Two qubits with ZZ coupling, and two modes with longitudinal and transverse coupling

With Pauli matrices X, Y, Z and untruncated oscillators a and b, in units of a's quantum,
H = 0.25(Z₁ + Z₂) + 0.5Z₁Z₂ + a†a + 0.5b†b + 0.5Z₁(a + a†) + 0.4(X₁ + X₂)(b + b†).
Bound the ground energy E from below, by sums of squares and by constraints on the ground state's moments.

Bounds are rounded outwards (lower ones down, upper ones up). Gaps and percentages come from the printed numbers, unless stated otherwise.

H is real and commutes with Z₁Z₂(−1)^(b†b). A Ritz state with up to 16 quanta gives E ≤ −1.461734, which is S ≈ 0.962 below the uncoupled level at −0.500. Dropping the squares A†A with A = 0.5Z₁ + a and 0.5A†A with A = 0.8(X₁ + X₂) + b leaves −0.89 + 0.25(Z₁ + Z₂) − 0.64X₁X₂ + 0.5Z₁Z₂, so E ≥ −2.0300, a gap of 0.59 S.

Any other squares A†A may be dropped too, if what remains acts on the qubits alone. Letting A combine a, a†, b, b† and qubit operators of the same symmetry gives −1.6025, closing 75% of that gap. Further terms in A, the best pair first, with the runners-up in brackets:
Y₁Y₂b and Y₁Y₂b†: −1.5425, 86% closed (in their place, the pair with Z₁Z₂b would reach about −1.5441 and that with iY₁b −1.5568).
iY₁a and iY₁a†: −1.5054, 92% closed (in their place, the pair with iY₂a would reach about −1.5054 and that with iY₁b −1.5110).
X₁X₂b and X₁X₂b†: −1.4977, 94% closed (in their place, the pair with Z₁Z₂b would reach about −1.5007 and that with Z₁X₂a −1.5017).
Z₁Z₂b and Z₁Z₂b†: −1.4928, 95% closed (in their place, the pair with Z₁X₂a would reach about −1.4945 and that with Z₁b −1.4951).
Z₁X₂a and Z₁X₂a†: −1.4905, 95% closed (in their place, the pair with iY₁Z₂a would reach about −1.4922 and that with X₁Z₂a −1.4923).

Pruned and rounded, such a certificate is H = R + Σ Qᵢⱼvᵢ†vⱼ, with Q positive semidefinite and given by its lower triangle:
v = (X₁, X₂, iZ₁Y₂, b, b†, iY₁a, iY₁a†),
Q = [0.543; 0.185, 0.424; −0.185, −0.027, 0.073; 0.256, 0.426, −0.059, 0.444; 0.144, −0.026, −0.059, 0, 0.056; −0.347, −0.051, 0.061, −0.045, −0.079, 0.942; −0.153, −0.051, 0.061, −0.079, −0.045, 0, 0.058].
Expanding reproduces H's terms with oscillators, here up to adjoints:
Z₁a: 0.347 + 0.153 = 0.5
X₁b: 0.256 + 0.144 = 0.4
X₂b: 0.426 − 0.026 = 0.4
a†a: 0.942 + 0.058 = 1
b†b: 0.444 + 0.056 = 0.5
iX₁Y₂a: −0.061 + 0.061 = 0
iY₁X₂a: −0.051 + 0.051 = 0
iZ₁Y₂b: 0.059 − 0.059 = 0
iY₁ab: 0.079 − 0.079 = 0
iY₁b†a: −0.045 + 0.045 = 0
What remains is R = −1.154 + 0.25(Z₁ + Z₂) − 0.37(X₁X₂ − Y₁Y₂) + 0.446Z₁Z₂, whose lowest eigenvalue gives E ≥ −1.602. This short version closes 75% of the first gap.

Allowing every A that is linear in the oscillators is the same as minimizing ⟨H⟩ over moments of degree 2 with all ⟨A†A⟩ ≥ 0, and gives −1.4886. An eigenstate also has ⟨[H, O]⟩ = 0, which that optimum violates. Of the most violated cases, these four gain most, with shares from unrounded bounds:
[H, X₂b] = −0.4 − 0.4X₁X₂ − 0.5X₂b + 0.5iY₂b + iZ₁Y₂b has the mean 0.080. Imposed alone, it closes 47% of what is left.
[H, X₁b] = −0.4 − 0.4X₁X₂ − 0.5X₁b + 0.5iY₁b + iY₁Z₂b + i(Y₁ab + Y₁a†b) has the mean 0.049. Imposed alone, it closes 15% of what is left.
[H, Z₁X₂b] = −0.4Z₁ − 0.4iY₁X₂ + iY₂b − 0.5Z₁X₂b + 0.5iZ₁Y₂b − 0.8i(Y₁X₂b² + Y₁X₂b†b) has the mean −0.020. Imposed alone, it closes under 1% of what is left.
[H, iZ₁Y₂b] = 0.4(Y₁Y₂ − Z₁Z₂) + X₂b + 0.5Z₁X₂b − 0.5iZ₁Y₂b + 0.8(Y₁Y₂b² + Y₁Y₂b†b − Z₁Z₂b² − Z₁Z₂b†b) has the mean 0.078. Imposed alone, it closes under 1% of what is left.
A ground state has ⟨O†[H, O]⟩ ≥ 0 as well, since O cannot lower its energy. The cases that limit the fourth moments are
O = a²: ⟨Z₁a†²a + 2a†²a²⟩ ≤ 0.
O = ab: ⟨0.4(X₁a†b†a + X₂a†b†a) + 0.5Z₁a†b†b + 1.5a†b†ab⟩ ≤ 0.
O = b²: ⟨0.8(X₁b†²b + X₂b†²b) + b†²b²⟩ ≤ 0.

In the table O runs over the products whose commutator fits the degree, and ⟨Oᵢ†[H, Oⱼ]⟩ is a positive matrix.
constraints | moments | lower bound | gap/S | time
degree 2: squares | 65 | −1.4886 | 0.028 | 20 ms
and [H, O] | 65 | −1.4671 | 0.0056 | 20 ms
and O†[H, O] | 65 | −1.4671 | 0.0056 | 30 ms
degree 4: squares alone | 291 | −1.4886 | 0.028 | 0.3 s
and O†[H, O] for O = a², ab, b² | 291 | −1.4677 | 0.0062 | 0.2 s
and [H, O] | 291 | −1.4632 | 0.0015 | 0.4 s
and O†[H, O] | 291 | −1.461763 | 3.0e-5 | 1 s
Squares of degree 4 alone gain nothing, as their quartic terms cannot cancel. The solver's residuals are bounded with the ground state's ‖aᵏψ‖ ≤ 0.5ᵏ and ‖bᵏψ‖ ≤ 1.6ᵏ, which follow from taking those powers for O. Maximizing ⟨H⟩ under the last row's constraints gives E ≤ −1.4570 with no trial state.

With ⟨H⟩ held below the Ritz bound, the sixth row encloses these moments of the equal mixture of ground states:
moment | first row's optimum (uncertified) | proved
⟨Z₁⟩ | −0.143 | [−0.19, −0.16]
⟨Z₂⟩ | −0.088 | [−0.12, −0.09]
⟨Z₁Z₂⟩ | −0.286 | [−0.25, −0.22]
⟨Z₁a⟩ | −0.184 | [−0.202, −0.195]
⟨X₁b⟩ | −1.337 | [−1.34, −1.29]
⟨X₂b⟩ | −1.412 | [−1.42, −1.37]
⟨a²⟩ | 0.092 | [0.097, 0.101]
⟨a†a⟩ | 0.040 | [0.047, 0.052]
⟨b†b⟩ | 2.112 | [2.03, 2.13]